Order of two Bloch levels at R in a tetragonal lattice with space group P4₂/mnm

A particle in the infinite continuum has H = −∇² + V, with

V = −0.4 C₁ + 0.8 C₂ − 0.4 C₃
C₁ = cos 2z
C₂ = sin x sin y cos z
C₃ = cos x cos 3z + cos y cos 3z

The coordinates are the phases bᵢ·r of the cell's reciprocal basis, so ∇² = ∂x² + ∂y² + 0.25∂z², with energies in units of ħ²b₁²/2m. Reciprocal vectors G = (h, j, l) have integer entries, and |G|² = h² + j² + 0.25l².

At Bloch vector k = (1/2, 0, 1/2), sector A is odd under (x, y, z) → (x + π, −y + π, z + π) and (−x, −y, −z). Sector B is even under (−x, −y, −z), and odd under (x + π, −y + π, z + π). Bound their lowest levels, E_A and E_B, and Δ = E_B − E_A.

Bounds are rounded outwards (lower ones down, upper ones up), and each term in a sum's upper bound is rounded up. Percentages, and bounds on Δ for this V, come from the printed numbers.

Term by term V ≥ −(0.4×1 + 0.8×1 + 0.4×2) = −2, and subdividing the cell proves V ≥ v = −1.41.

Sector A has symmetrized waves of kinetic energy 0.3125, 0.8125, 1.3125, …, of which twelve are needed.

function | kinetic energy t | mean square
f₁ = sin(x/2 + z/2) | 0.3125 | 1/2
f₂ = sin(x/2 − 3z/2) | 0.8125 | 1/2
f₃ = cos(x/2 + z/2) sin y | 1.3125 | 1/4
f₄ = cos(x/2 − 3z/2) sin y | 1.8125 | 1/4
f₅ = sin(x/2 + 5z/2) | 1.8125 | 1/2
f₆ = sin(x/2 − 5z/2) cos y | 2.8125 | 1/4
f₇ = cos(3x/2 − z/2) sin y | 3.3125 | 1/4
f₈ = sin(x/2 − 7z/2) | 3.3125 | 1/2
f₉ = cos(3x/2 + 3z/2) sin y | 3.8125 | 1/4
f₁₀ = sin(3x/2 − 5z/2) | 3.8125 | 1/2
f₁₁ = sin(x/2 + 7z/2) cos y | 4.3125 | 1/4
f₁₂ = sin(3x/2 + 7z/2) | 5.3125 | 1/2

C₁f₁ = (1/2) f₂ + (1/2) f₅
C₂f₁ = (1/4) f₃ + (1/4) f₄ − (1/4) f₇ − (1/4) f₉
C₃f₁ = −(1/4) f₅ + (1/2) f₆ − (1/4) f₈ + (1/4) f₁₀ + (1/2) f₁₁ + (1/4) f₁₂
Vf₁ = −0.2 f₂ + 0.2 f₃ + 0.2 f₄ − 0.1 f₅ − 0.2 f₆ − 0.2 f₇ + 0.1 f₈ − 0.2 f₉ − 0.1 f₁₀ − 0.2 f₁₁ − 0.1 f₁₂

So f₁ has energy θ = 0.3125, and squared couplings (after normalization) w₂ = 0.2² = 0.04, w₃ = 0.2²/2 = 0.02, w₄ = 0.2²/2 = 0.02, w₅ = 0.1² = 0.01, w₆ = 0.2²/2 = 0.02, w₇ = 0.2²/2 = 0.02, w₈ = 0.1² = 0.01, w₉ = 0.2²/2 = 0.02, w₁₀ = 0.1² = 0.01, w₁₁ = 0.2²/2 = 0.02 and w₁₂ = 0.1² = 0.01. W = V − v is nonnegative with mean 1.41 in f₁, so Cauchy–Schwarz gives W ≥ |Wf₁⟩⟨Wf₁|/⟨f₁, Wf₁⟩ (Aronszajn). This rank-one term lifts the lowest level of −∇² + v from −1.0975 to at least E, for any E between that and the next level, −0.5975, at which Σ w/(t + v − E) ≤ 1.41²/(E + 1.0975) − 1.41. At E = −0.62 the left side is 0.04/0.0225 + 0.02/0.5225 + 0.03/1.0225 + 0.02/2.0225 + 0.03/2.5225 + 0.03/3.0225 + 0.02/3.5225 + 0.01/4.5225 ≤ 1.778 + 0.039 + 0.030 + 0.010 + 0.012 + 0.010 + 0.006 + 0.003 = 1.888 and the right is at least 2.753, so E_A ≥ −0.62. V averages 0.1 in f₂, so f₁ + u f₂ has energy (0.3125 − 0.4 u + 0.9125 u²)/(1 + u²), and u = 0.3 gives E_A ≤ 0.26.

Sector B starts at t = 0.3125, 0.8125, 1.3125, …, of which twelve are needed.

function | t | mean square
g₁ = cos(x/2 + z/2) | 0.3125 | 1/2
g₂ = cos(x/2 − 3z/2) | 0.8125 | 1/2
g₃ = sin(x/2 + z/2) sin y | 1.3125 | 1/4
g₄ = sin(x/2 − 3z/2) sin y | 1.8125 | 1/4
g₅ = cos(x/2 + 5z/2) | 1.8125 | 1/2
g₆ = cos(x/2 − 5z/2) cos y | 2.8125 | 1/4
g₇ = sin(3x/2 − z/2) sin y | 3.3125 | 1/4
g₈ = cos(x/2 − 7z/2) | 3.3125 | 1/2
g₉ = sin(3x/2 + 3z/2) sin y | 3.8125 | 1/4
g₁₀ = cos(3x/2 − 5z/2) | 3.8125 | 1/2
g₁₁ = cos(x/2 + 7z/2) cos y | 4.3125 | 1/4
g₁₂ = cos(3x/2 + 7z/2) | 5.3125 | 1/2

C₁g₁ = (1/2) g₂ + (1/2) g₅
C₂g₁ = (1/4) g₃ + (1/4) g₄ + (1/4) g₇ + (1/4) g₉
C₃g₁ = (1/4) g₅ + (1/2) g₆ + (1/4) g₈ + (1/4) g₁₀ + (1/2) g₁₁ + (1/4) g₁₂
Vg₁ = −0.2 g₂ + 0.2 g₃ + 0.2 g₄ − 0.3 g₅ − 0.2 g₆ + 0.2 g₇ − 0.1 g₈ + 0.2 g₉ − 0.1 g₁₀ − 0.2 g₁₁ − 0.1 g₁₂

Here θ = 0.3125, and w₂ = 0.2² = 0.04, w₃ = 0.2²/2 = 0.02, w₄ = 0.2²/2 = 0.02, w₅ = 0.3² = 0.09, w₆ = 0.2²/2 = 0.02, w₇ = 0.2²/2 = 0.02, w₈ = 0.1² = 0.01, w₉ = 0.2²/2 = 0.02, w₁₀ = 0.1² = 0.01, w₁₁ = 0.2²/2 = 0.02 and w₁₂ = 0.1² = 0.01. Now W has mean 1.41, and E = −0.62 lies between −1.0975 and −0.5975. The sum is 0.04/0.0225 + 0.02/0.5225 + 0.11/1.0225 + 0.02/2.0225 + 0.03/2.5225 + 0.03/3.0225 + 0.02/3.5225 + 0.01/4.5225 ≤ 1.778 + 0.039 + 0.108 + 0.010 + 0.012 + 0.010 + 0.006 + 0.003 = 1.966, against 1.41²/0.4775 − 1.41 ≥ 2.753, so E_B ≥ −0.62. V averages −0.1 in g₂, so g₁ + u g₂ has energy (0.3125 − 0.4 u + 0.7125 u²)/(1 + u²), and u = 0.41 gives E_B ≤ 0.23.

So far −0.88 ≤ Δ ≤ 0.85, which leaves the order open. Now let P project on a sector's n functions of least kinetic energy, listed above or not. Ritz's upper bound ignores the rest. Schur's lower bound keeps the couplings to them, but lowers V to −1.41 among them. Aronszajn's lowers W = V + 1.41 ≥ 0 to WP(PWP)⁻¹PW, and also bounds the second level, which Temple's inequality needs.

sector | n | Ritz (upper) | Schur | Aronszajn | Temple | (upper − best lower)/splitting | time
A | 1 | 0.32 | −0.65 | −0.62 | no bound | 1296% | 5 ms
A | 4 | 0.23 | 0.04 | 0.07 | −0.89 | 221% | 5 ms
A | 11 | 0.183 | 0.140 | 0.142 | 0.029 | 57% | 6 ms
A | 25 | 0.1590 | 0.1543 | 0.1545 | 0.1302 | 6.2% | 8 ms
A | 56 | 0.15557 | 0.15541 | 0.15542 | 0.15371 | 0.21% | 15 ms
A | 129 | 0.15543991 | 0.15543899 | 0.15543900 | 0.15541957 | 0.0013% | 50 ms
B | 1 | 0.32 | −0.65 | −0.62 | no bound | 1296% | 4 ms
B | 4 | 0.20 | −0.10 | −0.05 | −1.45 | 345% | 6 ms
B | 11 | 0.124 | 0.061 | 0.066 | −0.125 | 80% | 5 ms
B | 25 | 0.0881 | 0.0814 | 0.0817 | 0.0399 | 8.8% | 9 ms
B | 56 | 0.08314 | 0.08290 | 0.08291 | 0.07986 | 0.32% | 17 ms
B | 129 | 0.0829382 | 0.0829363 | 0.0829363 | 0.0828923 | 0.0026% | 53 ms
B | 286 | 0.08293649 | 0.08293648 | 0.08293648 | 0.08293634 | 1.4×10⁻⁵% | 0.2 s

Hence −0.07250343 ≤ Δ ≤ −0.07250251, and B is lower. The table's percentages take the splitting as 0.07250297. Among all the levels at this k (uncertified), E_A is shared by bands 3 and 4 and E_B is shared by bands 1 and 2.

First-order perturbation theory gives Δ = 0, missing the splitting. Second order gives 0.3125 − 0.04/0.5 − 0.02/1 − 0.03/1.5 − 0.02/2.5 − 0.03/3 − 0.03/3.5 − 0.02/4 − 0.01/5 ≈ 0.1589 for A, which is provably too high, by about 4.8% of |Δ|. For B it gives 0.3125 − 0.04/0.5 − 0.02/1 − 0.11/1.5 − 0.02/2.5 − 0.03/3 − 0.03/3.5 − 0.02/4 − 0.01/5 ≈ 0.1056, which is provably too high, by about 31% of |Δ|.

By Hellmann–Feynman, ⟨C⟩ is a level's slope in that term's amplitude. Every term has mean 0 in f₁ and g₁. The means in the converged states are uncertified, and the last column is proved.

term | mean in state A | in state B | Δ without the term
C₁ | 0.38 | 0.54 | [−0.00347, −0.00346]
C₂ | −0.18 | −0.17 | [−0.0767, −0.0766]
C₃ | 0.04 | 0.24 | [−0.000001, 0.000001]